Anticommutation bounds for the Γ model on a trivalent cage of 2 triangles, 4 quadrilaterals and 2 heptagons

With Pauli matrices X, Y, Z on 12 sites, H is the sum of
−YᵢZⱼ − ZᵢYⱼ on i–j = 1–11, 2–3, 4–6, 5–8, 7–12, 9–10
−XᵢZⱼ − ZᵢXⱼ on i–j = 1–3, 2–10, 4–5, 6–7, 8–9, 11–12
−XᵢYⱼ − YᵢXⱼ on i–j = 1–2, 3–4, 5–6, 7–8, 9–12, 10–11
Bound its lowest eigenvalue E₀.

Bounds, including those on the stars' eigenvalues, are rounded outwards (lower ones down, upper ones up). Percentages come from the printed bounds.

The 36 terms alone give E₀ ≥ −36×1 = −36. If strings P anticommute in pairs, (Σ cP)² = Σ c². Split H into such groups, and add up their minima:
  −Y₁Z₁₁ − X₁₁Z₁₂ − X₁₀Y₁₁ ≥ −√3
  −Z₁Y₁₁ − X₁Z₃ − Y₁X₂ ≥ −√3
  −Y₂Z₃ − Z₁X₃ − Y₃X₄ ≥ −√3
  −Z₂Y₃ − X₂Z₁₀ − X₁Y₂ ≥ −√3
  −Y₄Z₆ − X₆Z₇ − X₅Y₆ ≥ −√3
  −Z₄Y₆ − X₄Z₅ − X₃Y₄ ≥ −√3
  −Y₅Z₈ − X₈Z₉ − X₇Y₈ ≥ −√3
  −Z₅Y₈ − Z₄X₅ − Y₅X₆ ≥ −√3
  −Y₇Z₁₂ − Z₁₁X₁₂ − X₉Y₁₂ ≥ −√3
  −Z₇Y₁₂ − Z₆X₇ − Y₇X₈ ≥ −√3
  −Y₉Z₁₀ − Z₂X₁₀ − Y₁₀X₁₁ ≥ −√3
  −Z₉Y₁₀ − Z₈X₉ − Y₉X₁₂ ≥ −√3
So E₀ ≥ −12×√3 ≥ −20.785.

Or split H into stars, each with half of each of one site's bonds. Their lowest eigenvalues are at least −1.708 for {1…12}, so E₀ ≥ −20.496.

From above, take a stabilizer state with Y₁Z₁₁ = Z₁Y₁₁ = Y₇Z₁₂ = Z₇Y₁₂ = X₂Z₁₀ = Z₂X₁₀ = X₈Z₉ = Z₈X₉ = X₃Y₄ = Y₃X₄ = X₅Y₆ = Y₅X₆ = +1. The other 24 terms average 0, as each anticommutes with one of these (Y₂Z₃ with X₂Z₁₀, Z₂Y₃ with X₂Z₁₀, Y₄Z₆ with Y₃X₄, Z₄Y₆ with X₃Y₄, Y₅Z₈ with X₈Z₉, Z₅Y₈ with X₈Z₉, Y₉Z₁₀ with Z₂X₁₀, Z₉Y₁₀ with X₂Z₁₀, …). So E₀ ≤ −12×1 = −12.

A Lanczos vector on 4096 states certifies E₀ ≤ −18.51174. Relative to that upper bound, the groups are 12% off, the stars 11% and the stabilizer state 35%. A moment bound minimizes ⟨H⟩ requiring only ⟨O†O⟩ ≥ 0, for O in the span of 1 and:
  the 36 single Paulis (174 moments after symmetry): E₀ ≥ −35.511, 92% off
  the 36 terms, knowing only which anticommute (Lovász): E₀ ≥ −20.785, 12% off
  the terms, with their true products (285 moments): E₀ ≥ −20.730, 12% off
  + all strings on a site or bond (2531 moments, 5 s): E₀ ≥ −19.286, 4.2% off

Uncertified means of each type of term:
term | Lovász | last relaxation | a ground state
YZ | 0.577 | 0.523 | 0.475
ZY | 0.577 | 0.521 | 0.470
XZ | 0.577 | 0.523 | 0.476
ZX | 0.577 | 0.522 | 0.469
XY | 0.577 | 0.582 | 0.608
YX | 0.577 | 0.544 | 0.588